Bounds from concavity in the t–J model on a chain with hexagons and five sites per cell at n = 1/2

Spin-½ electrons move on an infinite one-dimensional lattice with sites A, B, C, D and E in each cell, and the operators c are projected so that no site is doubly occupied. Each cell's bonds, with the far end's cell offset in brackets, are of four types:
  α: A–B
  β: B–C
  γ: C–D, C–E
  δ: D–E(1), E–D(1)
Coordination numbers are 1 for A, 2 for B, and 3 for C, D and E.

  H = Σ_bonds [−t T_ij + J(S_i·S_j − (1/4) n_i n_j)],

with T_ij = Σ_σ (c†_iσ c_jσ + h.c.), n_i = n_i↑ + n_i↓ and S_i the spin at i. Here t = 1 and J = 1.5. There are n = 1/2 electrons per site, or 5/2 per cell, and e is the ground-state energy per site. What do energy bounds at other values of J prove about w = ⟨∂H/∂J⟩ per site, in any ground state at J = 1.5?

Bounds on e and w are rounded outwards (lower ones down, upper ones up). Gaps come from the printed numbers.

Here w = 0.2⟨S_i·S_j on α bonds⟩ − 0.05⟨n_i n_j on α bonds⟩ + 0.2⟨S_i·S_j on β bonds⟩ − 0.05⟨n_i n_j on β bonds⟩ + 0.4⟨S_i·S_j on γ bonds⟩ − 0.1⟨n_i n_j on γ bonds⟩ + 0.4⟨S_i·S_j on δ bonds⟩ − 0.1⟨n_i n_j on δ bonds⟩, averaged over equivalent terms. The ground state at J = 1.5 is a trial state at any other J, so e(J) ≤ e(1.5) + (J − 1.5)w. A lower bound at a larger J therefore limits w from below, and one at a smaller J from above.

Lower bounds come from Anderson's argument. In a symmetry-averaged state equivalent terms have equal means, so one cell of H − μ Σ n_i has the same mean as any cluster operator h with the same total coefficient for each type of term. That mean is at least the lowest level of h over all particle numbers. The equivalent sites are D ~ E. The coefficients are optimized on the sites A0 B0 C0 D0 E1, and then on A0 B0 C0 D0 E0 A1 B1 C1 D1 E1, in 1 s a point. Sites are named by position, so B1 is site B of cell 1. Upper bounds are from matrix-product states of bond dimension up to 56. The gap between the two is given relative to the energy that the upper bound gains over uncorrelated sites, filled at random.

At J = 1.5, with sites numbered from 1 as listed, the coefficients on five sites, at μ = −1.08, round to
  h = −T_12 − T_23 − 2 T_34 − 2 T_45 + 1.5 S_1·S_2 + 1.5 S_2·S_3 + 3 S_3·S_4 + 3 S_4·S_5 − 0.375 n_1 n_2 − 0.375 n_2 n_3 − 0.75 n_3 n_4 − 0.75 n_4 n_5 + 1.08 n_1 + 1.08 n_2 + 1.08 n_3 + 1.53 n_4 + 0.63 n_5.
With 0, 1, 2, … electrons the lowest levels are about 0.00, −1.77, −2.857, −2.857, −2.45, −1.21. The proved minimum gives e ≥ [−2.8575 − 1.08 × 2.5]/5 ≥ −1.112.

At J = 3, the coefficients on five sites, at μ = −2.39, round to
  h = −T_12 − T_23 − 2 T_34 − 2 T_45 + 3 S_1·S_2 + 3 S_2·S_3 + 6 S_3·S_4 + 6 S_4·S_5 − 0.75 n_1 n_2 − 0.75 n_2 n_3 − 1.5 n_3 n_4 − 1.5 n_4 n_5 + 2.39 n_1 + 2.39 n_2 + 2.39 n_3 + 3.5 n_4 + 1.28 n_5.
The levels are about 0.00, −0.45, −2.302, −2.21, −2.306, −1.26. The proved minimum gives e ≥ [−2.3060 − 2.39 × 2.5]/5 ≥ −1.657. A separate certificate, not shown, has less rounded coefficients, and its own minimum over all particle numbers gives −1.656.

The table's other lower bounds, including all those on 10 sites, come from separate certificates that are not shown. Unless stated otherwise, what follows uses the better lower bound in each row.
J | lower bound, 5 sites | lower bound, 10 sites | upper bound | uncorrelated sites | gap
0 | −0.823 | −0.797 | – | – | –
0.375 | −0.877 | −0.823 | – | – | –
0.75 | −0.941 | −0.868 | −0.771 | −0.056 | 14%
1.125 | −1.019 | −0.924 | – | – | –
1.5 | −1.112 | −0.993 | −0.896 | −0.113 | 12%
2.25 | −1.352 | −1.242 | – | – | –
3 | −1.656 | −1.566 | −1.290 | −0.225 | 26%
4.5 | −2.337 | −2.269 | – | – | –
6 | −3.061 | −2.994 | – | – | –

The chords from J = 1.5 are:
  to 0: w ≤ (−0.896 + 0.797)/1.5 ≤ −0.066
  to 0.375: w ≤ (−0.896 + 0.823)/1.125 ≤ −0.064
  to 0.75: w ≤ (−0.896 + 0.868)/0.75 ≤ −0.037
  to 1.125: w ≤ (−0.896 + 0.924)/0.375 ≤ 0.075
  to 2.25: w ≥ (−1.242 + 0.896)/0.75 ≥ −0.462
  to 3: w ≥ (−1.566 + 0.896)/1.5 ≥ −0.447
  to 4.5: w ≥ (−2.269 + 0.896)/3 ≥ −0.458
  to 6: w ≥ (−2.994 + 0.896)/4.5 ≥ −0.467
So −0.447 ≤ w ≤ −0.066, from J = 3 and 0. The trial state has −0.193 (uncertified). With five sites the range is −0.481 to −0.048. The short chord to 2.25 is not the best, and over so small a step the gap 0.097 amounts to 0.13 in w.

At J = 0.75 the best chords go to 1.5 and 0: w ≥ (−0.993 + 0.771)/0.75 ≥ −0.296 and w ≤ (−0.771 + 0.797)/0.75 ≤ 0.035, against −0.143 in the trial state.
At J = 3 the best chords go to 6 and 1.5: w ≥ (−2.994 + 1.290)/3 ≥ −0.568 and w ≤ (−1.290 + 0.993)/1.5 ≤ −0.198, against −0.340 in the trial state.
These two ranges overlap, so they do not prove that w changes at all. Concavity also fills in the table: e(1.875) is at least the average of −0.993 and −1.242, so at least −1.118, and at most −0.896 + 0.375 × (−0.066) ≤ −0.920.